Two-dimensional Be²⁺ with a screening length of 4, odd under reflection: a lower bound from the local energy, built term by term

Electrons 1 and 2 move in the xy plane around a fixed nucleus of charge 4. Their distances from it are a and b, and from each other u, and ∇ acts on the coordinates of both. A plasma screens each interaction over a length of 4. E is the lowest level with orbital angular momentum 0 whose spatial wave function is odd under y → −y. In atomic units
  H = −∇²/2 + V, with V = −4 exp(−0.25a)/a − 4 exp(−0.25b)/b + exp(−0.25u)/u.
A large variational calculation gives E ≈ −4.44216 (computed). The task is to prove a lower bound without a basis set.

For x ≥ 0, 1 − 2x/(2 + x) ≤ exp(−x) ≤ 1 − 12x/(12 + 6x + x²). So for lower bounds V may be replaced by the smaller, rational
  V = −4/a − 4/b + 1/u + 192/(192 + 24a + a²) + 192/(192 + 24b + b²) − 2/(8 + u).
The configurations are |a − b| ≤ u ≤ a + b. The cosines of the triangle's angles at 1, 2 and the nucleus are c₁ = (a² + u² − b²)/(2au), c₂ = (b² + u² − a²)/(2bu) and c = (a² + b² − u²)/(2ab). The Cartesian coordinates x₁, y₁, x₂, y₂ are measured from the nucleus. The lowest state is unique and has no nodes beyond those that its symmetry forces, so it is χ times a function of a, b and u that is symmetric in a and b, where χ = x₁y₂ − y₁x₂. As ∇²χ = 0, ∇²(χf) = χΔf, where Δf = ∇²f + 2∇χ·∇f/χ. Then
  |∇a|² = 1, |∇b|² = 1, |∇u|² = 2, ∇a·∇b = 0, ∇a·∇u = c₁, ∇b·∇u = c₂, Δa = 3/a, Δb = 3/b, Δu = 6/u.

The local energy of φ = χ exp(−S) is
  W = Hφ/φ = V + ΔS/2 − |∇S|²/2.
For any state ψ of this form, integration by parts gives ⟨ψ|H − W|ψ⟩ = ∫|∇ψ − ψ∇φ/φ|²/2 ≥ 0, so E ≥ inf W (Barta's inequality). Here S must be finite inside the region. It may have cusps, but no kink across a surface, which would add a delta function to W. W is concave in the coefficients of S, so optimizing them is a convex problem with one constraint for each configuration, and only a few constraints are active. Adding a multiple of f to S changes W at the rate Δf/2 − ∇S·∇f. It can raise the best bound by at most its coefficient times the sum of these rates, weighted by the active constraints' Lagrange multipliers. Limits are for ε → 0⁺. Where W diverges, the constraint is that its leading coefficient is not negative, and the rates are those of that coefficient. The rates use the printed coefficients. Multipliers and optimized values are only computed. The multipliers add up to 1, apart from those where W diverges, and negligible ones are left out. “Proved” means that W ≥ the bound, with its denominators cleared, was verified rigorously for all configurations by Bernstein subdivision. Proved bounds are rounded down, and the gaps and their percentages come from the bounds and E as printed.

Start with S = α(a + b) + βu, for which
  W = (3α − 8)/(2a) + (3α − 8)/(2b) + (3β + 1)/u − α² − β² − αβc₁ − αβc₂ + 192/(192 + 24a + a²) + 192/(192 + 24b + b²) − 2/(8 + u).
With β = 0.004 and α = 2.67, E ≥ −7.2 is proved, which leaves a gap of 2.8 to the computed E.
At the optimum, the active constraints are:
  (1) a = 5010, b = 5010, u = 20 (0° apart as seen from the nucleus): multiplier 0.98
  (2) a = 1500, b = 1500, u = 3000 (in line on opposite sides of the nucleus): multiplier 0.02
  (3) a = 1 + ε, b = ε, u = 1 (electron 2 at the nucleus, in line on the same side of the nucleus): εW → 3α/2 − 4, multiplier 3.6
Constraint (1) lies on a = b, where
  W = −β²(4b² − u²)/(4b²) + (3α − 8)/b + (3β + 1)/u + 384/(192 + 24b + b²) − 2/(8 + u) − (α + 0.5βu/b)².

Each new term comes from a scan of simple ones, with constants sized from the variational wave function. Every candidate in turn is added, with all the coefficients roughly optimized, and one is picked by how much of the gap it closes, with a penalty for a long Δf. The other candidates shown are sampled afterwards, favouring those that gain, but leaving out any that beat it or nearly tie. Pairs of the candidates shown are tried too, though some may be skipped. A pair is kept only if it looks clearly better than those tried that include the term picked and have no tiny coefficient. The search also tries dropping a term that it added earlier, or changing any constant in it. These tries are reported only when they are adopted.

Round 1. About 120 candidates are tried for a term γf, including these:
  f = abu/(1 + a + b + u)².
  f = a²/(3 + a) + b²/(3 + b), Δf = 8/(3 + a) − 7a/(3 + a)² + 2a²/(3 + a)³ + 8/(3 + b) − 7b/(3 + b)² + 2b²/(3 + b)³.
  f = au/(0.5 + a + u)² + bu/(0.5 + b + u)².
One more from the sample is left out, because its weighted sum of rates is unreliable.
With all the coefficients optimized again:
  f | rates at (1), (2), (3) | weighted sum | best γ | bound
  abu/(1 + a + b + u)² | 0.032, −0.33, 0.17 | 0.64 | no gain (meaning under about 1% of what is left to gain)
  a²/(3 + a) + b²/(3 + b) | −5.3, −5.3, 0 | −5.3 | −0.93 | −4.76
  au/(0.5 + a + u)² + bu/(0.5 + b + u)² | 0.000055, −0.00000016, 0.67 | 2.4 | no gain
Keep a²/(3 + a) + b²/(3 + b), so that S = α(a + b) + βu + γ(a²/(3 + a) + b²/(3 + b)).
With γ = −0.92, β = −0.08 and α = 2.84, E ≥ −4.77 is proved, which leaves a gap of 0.33.
At the optimum, the active constraints are:
  (1) a = 0.6, b = 0.6, u = 1.2 (in line on opposite sides of the nucleus): multiplier 0.49
  (2) a = 1.79, b = 0.36, u = 1.43 (in line on the same side of the nucleus): multiplier 0.43
  (3) a = 100.4, b = 0.4, u = 100 (in line on the same side of the nucleus): multiplier 0.08
Constraint (1) lies on a = 0.5u, b = 0.5u, where
  W = 3(2α + β − 5)/u + 384/(192 + 12u + 0.25u²) + 8γ/(3 + 0.5u) − 7γu/(2(3 + 0.5u)²) + γu²/(2(3 + 0.5u)³) − 2/(8 + u) − (α + β + γu/(3 + 0.5u) − 0.25γu²/(3 + 0.5u)²)².

Round 2. About 120 candidates are tried for a term δf, including these:
  f = (a − b)²/(1 + u)², Δf = 6(a − b)/(a(1 + u)²) − 6(a − b)/(b(1 + u)²) + 4/(1 + u)² − 12(a − b)²/(u(1 + u)³) + 8(a − b)(c₂ − c₁)/(1 + u)³ + 12(a − b)²/(1 + u)⁴.
  f = u², Δf = 16. It makes ε²W → −4δ² at a = 1/ε + 1, b = 1, u = 1/ε, so δ = 0.
  f = b²/(0.5 + a + u) + a²/(0.5 + b + u).
  f = 1/(2 + a + b), Δf = −3/(a(2 + a + b)²) − 3/(b(2 + a + b)²) + 4/(2 + a + b)³.
  f = ln(0.5 + u²), Δf = 16/(0.5 + u²) − 8u²/(0.5 + u²)².
With all the coefficients optimized again:
  f | rates at (1), (2), (3) | weighted sum | best δ | bound
  (a − b)²/(1 + u)² | 0.41, −2.2, −0.074 | −0.75 | −0.070 | −4.72
  b²/(0.5 + a + u) + a²/(0.5 + b + u) | 1.1, −4.0, −5.5 | −1.6 | −0.12 | −4.65
  1/(2 + a + b) | 0.057, 0.024, 0.000077 | 0.038 | 1.3 | −4.72
  ln(0.5 + u²) | −3.5, 2.5, 0.018 | −0.64 | −0.069 | −4.72
Keep b²/(0.5 + a + u) + a²/(0.5 + b + u), so that S = α(a + b) + βu + γ(a²/(3 + a) + b²/(3 + b)) + δ(b²/(0.5 + a + u) + a²/(0.5 + b + u)).
With δ = −0.1, γ = −0.65, β = −0.15 and α = 2.77, E ≥ −4.66 is proved, which leaves a gap of 0.22.
At the optimum, the active constraints are:
  (1) a = 0.53, b = 0.52, u = 0.85 (108° apart as seen from the nucleus): multiplier 0.75
  (2) a = 118.67, b = 0.67, u = 118 (in line on the same side of the nucleus): multiplier 0.25

Round 3. About 110 candidates are tried for a term ηf, including these:
  f = u²/(0.5 + a + b), Δf = 16/(0.5 + a + b) − 3u²/(a(0.5 + a + b)²) − 3u²/(b(0.5 + a + b)²) − 4u(c₁ + c₂)/(0.5 + a + b)² + 4u²/(0.5 + a + b)³.
  f = a²/(1 + a + b + u) + b²/(1 + a + b + u).
  f = ln(10 + a² + b² + u²), Δf = 4(80 + 7a² + 7b² + 4u²)/(10 + a² + b² + u²)².
  f = 1/(5 + a + b), Δf = −3/(a(5 + a + b)²) − 3/(b(5 + a + b)²) + 4/(5 + a + b)³.
  f = (a − b)²/(0.5 + a + b)², Δf = 6(a − b)/(a(0.5 + a + b)²) − 6(a − b)/(b(0.5 + a + b)²) + 4/(0.5 + a + b)² − 6(a − b)²/(a(0.5 + a + b)³) − 6(a − b)²/(b(0.5 + a + b)³) + 12(a − b)²/(0.5 + a + b)⁴.
  f = (a − b)²/(2 + a + b)², Δf = 6(a − b)/(a(2 + a + b)²) − 6(a − b)/(b(2 + a + b)²) + 4/(2 + a + b)² − 6(a − b)²/(a(2 + a + b)³) − 6(a − b)²/(b(2 + a + b)³) + 12(a − b)²/(2 + a + b)⁴.
  f = ln(10 + a² + u²) + ln(10 + b² + u²), Δf = 24/(10 + a² + u²) − 4a²/(10 + a² + u²)² − 8u²/(10 + a² + u²)² − 8auc₁/(10 + a² + u²)² + 24/(10 + b² + u²) − 4b²/(10 + b² + u²)² − 8u²/(10 + b² + u²)² − 8buc₂/(10 + b² + u²)².
With all the coefficients optimized again:
  f | rates at (1), (2) | weighted sum | best η | bound
  u²/(0.5 + a + b) | −0.071, 4.0 | 0.95 | 0.052 | −4.599
  a²/(1 + a + b + u) + b²/(1 + a + b + u) | 0.67, −1.5 | 0.13 | 0.51 | −4.613
  ln(10 + a² + b² + u²) | 0.33, −0.0086 | 0.25 | 0.49 | −4.542
  1/(5 + a + b) | −0.014, 0.00015 | −0.010 | −4.2 | −4.622
  (a − b)²/(0.5 + a + b)² | 0.83, 0.015 | 0.63 | 0.11 | −4.610
  (a − b)²/(2 + a + b)² | 0.21, 0.014 | 0.16 | 0.26 | −4.618
  ln(10 + a² + u²) + ln(10 + b² + u²) | 0.45, 0.0059 | 0.34 | 0.31 | −4.556
Keep ln(10 + a² + b² + u²), so that S = α(a + b) + βu + γ(a²/(3 + a) + b²/(3 + b)) + δ(b²/(0.5 + a + u) + a²/(0.5 + b + u)) + η ln(10 + a² + b² + u²).
With η = 0.5, δ = −0.17, γ = −0.53, β = −0.25 and α = 2.712, E ≥ −4.544 is proved, which leaves a gap of 0.10.
At the optimum, the active constraints are:
  (1) a = 1.7, b = 0.48, u = 1.71 (83° apart as seen from the nucleus): multiplier 0.727
  (2) a = 0.43, b = 0.42, u = 0.58 (86° apart as seen from the nucleus): multiplier 0.27
  (3) a = 82.7, b = 0.7, u = 82 (in line on the same side of the nucleus): multiplier 0.003

Round 4. About 100 candidates are tried for a term ζf, including these:
  f = u²/(1 + a + b + u), Δf = 16/(1 + a + b + u) − 3u²/(a(1 + a + b + u)²) − 3u²/(b(1 + a + b + u)²) − 2u(7 + 2c₁ + 2c₂)/(1 + a + b + u)² + 4u²(2 + c₁ + c₂)/(1 + a + b + u)³.
  f = ln(1 + a²) + ln(1 + b²), Δf = 8/(1 + a²) − 4a²/(1 + a²)² + 8/(1 + b²) − 4b²/(1 + b²)².
  f = abu/(3 + a + b + u)².
  f = ab/(3 + a + b + u), Δf = 3a/(b(3 + a + b + u)) + 3b/(a(3 + a + b + u)) − a(5 + 2c₂)/(3 + a + b + u)² − 6ab/(u(3 + a + b + u)²) − b(5 + 2c₁)/(3 + a + b + u)² + 4ab(2 + c₁ + c₂)/(3 + a + b + u)³.
  f = ln(1 + a² + u²) + ln(1 + b² + u²), Δf = 24/(1 + a² + u²) − 4a²/(1 + a² + u²)² − 8u²/(1 + a² + u²)² − 8auc₁/(1 + a² + u²)² + 24/(1 + b² + u²) − 4b²/(1 + b² + u²)² − 8u²/(1 + b² + u²)² − 8buc₂/(1 + b² + u²)².
  f = ln(3 + a²) + ln(3 + b²), Δf = 8/(3 + a²) − 4a²/(3 + a²)² + 8/(3 + b²) − 4b²/(3 + b²)².
  f = ln(1 + a² + b² + u²), Δf = 4(8 + 7a² + 7b² + 4u²)/(1 + a² + b² + u²)².
With all the coefficients optimized again:
  f | rates at (1), (2), (3) | weighted sum | best ζ | bound
  u²/(1 + a + b + u) | −0.20, 1.1, 1.4 | 0.16 | 0.19 | −4.524
  ln(1 + a²) + ln(1 + b²) | −0.39, 2.8, −0.40 | 0.47 | 0.078 | −4.522
  abu/(3 + a + b + u)² | −0.0104, 0.0381, −0.152 | 0.0023 | no gain
  ab/(3 + a + b + u) | 0.012, 0.11, −0.31 | 0.037 | 0.30 | −4.532
  ln(1 + a² + u²) + ln(1 + b² + u²) | −1.7, 6.2, 0.016 | 0.44 | 0.020 | −4.537
  ln(3 + a²) + ln(3 + b²) | −0.354, 1.14, −0.0893 | 0.050 | 0.38 | −4.535
  ln(1 + a² + b² + u²) | −0.96, 3.7, −0.0090 | 0.30 | 0.041 | −4.535
Keep ln(1 + a²) + ln(1 + b²), so that S = α(a + b) + βu + γ(a²/(3 + a) + b²/(3 + b)) + δ(b²/(0.5 + a + u) + a²/(0.5 + b + u)) + η ln(10 + a² + b² + u²) + ζ(ln(1 + a²) + ln(1 + b²)).
With ζ = 0.08, η = 0.5, δ = −0.18, γ = −0.6, β = −0.25 and α = 2.671, E ≥ −4.524 is proved, which leaves a gap of 0.082.
At the optimum, the active constraints are:
  (1) a = 1.26, b = 0.5, u = 1.33 (87° apart as seen from the nucleus): multiplier 0.93
  (2) a = 0.38, b = 0.17, u = 0.34 (63° apart as seen from the nucleus): multiplier 0.05
  (3) a = 0.32, b = 0.09, u = 0.23 (in line on the same side of the nucleus): multiplier 0.02

Round 5. About 14 candidates are tried for a term κf, including these:
  f = ln(0.5 + a + u) + ln(0.5 + b + u), Δf = 3/(a(0.5 + a + u)) + 6/(u(0.5 + a + u)) − (3 + 2c₁)/(0.5 + a + u)² + 3/(b(0.5 + b + u)) + 6/(u(0.5 + b + u)) − (3 + 2c₂)/(0.5 + b + u)².
  f = (b − u)/(3 + a) + (a − u)/(3 + b), Δf = 3/(b(3 + a)) − 6/(u(3 + a)) − 3(b − u)/(a(3 + a)²) + 2c₁/(3 + a)² + 2(b − u)/(3 + a)³ + 3/(a(3 + b)) − 6/(u(3 + b)) − 3(a − u)/(b(3 + b)²) + 2c₂/(3 + b)² + 2(a − u)/(3 + b)³.
  f = au/(0.5 + a + u) + bu/(0.5 + b + u).
  f = ln(1 + a + b + u), Δf = 3/(a(1 + a + b + u)) + 3/(b(1 + a + b + u)) + 6/(u(1 + a + b + u)) − 2(2 + c₁ + c₂)/(1 + a + b + u)².
The rates are left out, because not all their weighted sums are reliable.
With all the coefficients optimized again:
  f | best κ | bound
  ln(0.5 + a + u) + ln(0.5 + b + u) | 0.11 | −4.499
  (b − u)/(3 + a) + (a − u)/(3 + b) | −0.26 | −4.512
  au/(0.5 + a + u) + bu/(0.5 + b + u) | −0.19 | −4.481
  ln(1 + a + b + u) | 0.29 | −4.496
Keep au/(0.5 + a + u) + bu/(0.5 + b + u), so that S = α(a + b) + βu + γ(a²/(3 + a) + b²/(3 + b)) + δ(b²/(0.5 + a + u) + a²/(0.5 + b + u)) + η ln(10 + a² + b² + u²) + ζ(ln(1 + a²) + ln(1 + b²)) + κ(au/(0.5 + a + u) + bu/(0.5 + b + u)).
With κ = −0.2, ζ = 0.09, η = 0.4, δ = −0.227, γ = −0.43, β = −0.1976 and α = 2.721, E ≥ −4.483 is proved, which leaves a gap of 0.041.

So far, S = 2.721(a + b) − 0.1976u − 0.43(a²/(3 + a) + b²/(3 + b)) − 0.227(b²/(0.5 + a + u) + a²/(0.5 + b + u)) + 0.4 ln(10 + a² + b² + u²) + 0.09(ln(1 + a²) + ln(1 + b²)) − 0.2(au/(0.5 + a + u) + bu/(0.5 + b + u))
gives E ≥ −4.483. The gap is 1.5% of the first one. Optimized, all the terms give −4.481, and leaving out one that was added earlier would give:
  without a²/(3 + a) + b²/(3 + b): −6.00
  without b²/(0.5 + a + u) + a²/(0.5 + b + u): −4.70
  without ln(10 + a² + b² + u²): −4.529
  without ln(1 + a²) + ln(1 + b²): −4.521

The search went further. Those steps are left out, as each gained little or was not proved, but they did lead to a better bound. The best one proved is E ≥ −4.48, which leaves a gap of 0.038, and comes from
  S = 2.693(a + b) − 0.182u − 0.4(a²/(3 + a) + b²/(3 + b)) − 0.25(b²/(0.5 + a + u) + a²/(0.5 + b + u)) + 0.35 ln(10 + a² + b² + u²) + 0.1(ln(1 + a²) + ln(1 + b²)) − 0.18(au/(0.5 + a + u) + bu/(0.5 + b + u)) + 0.06(b/(0.5 + a + u) + a/(0.5 + b + u)).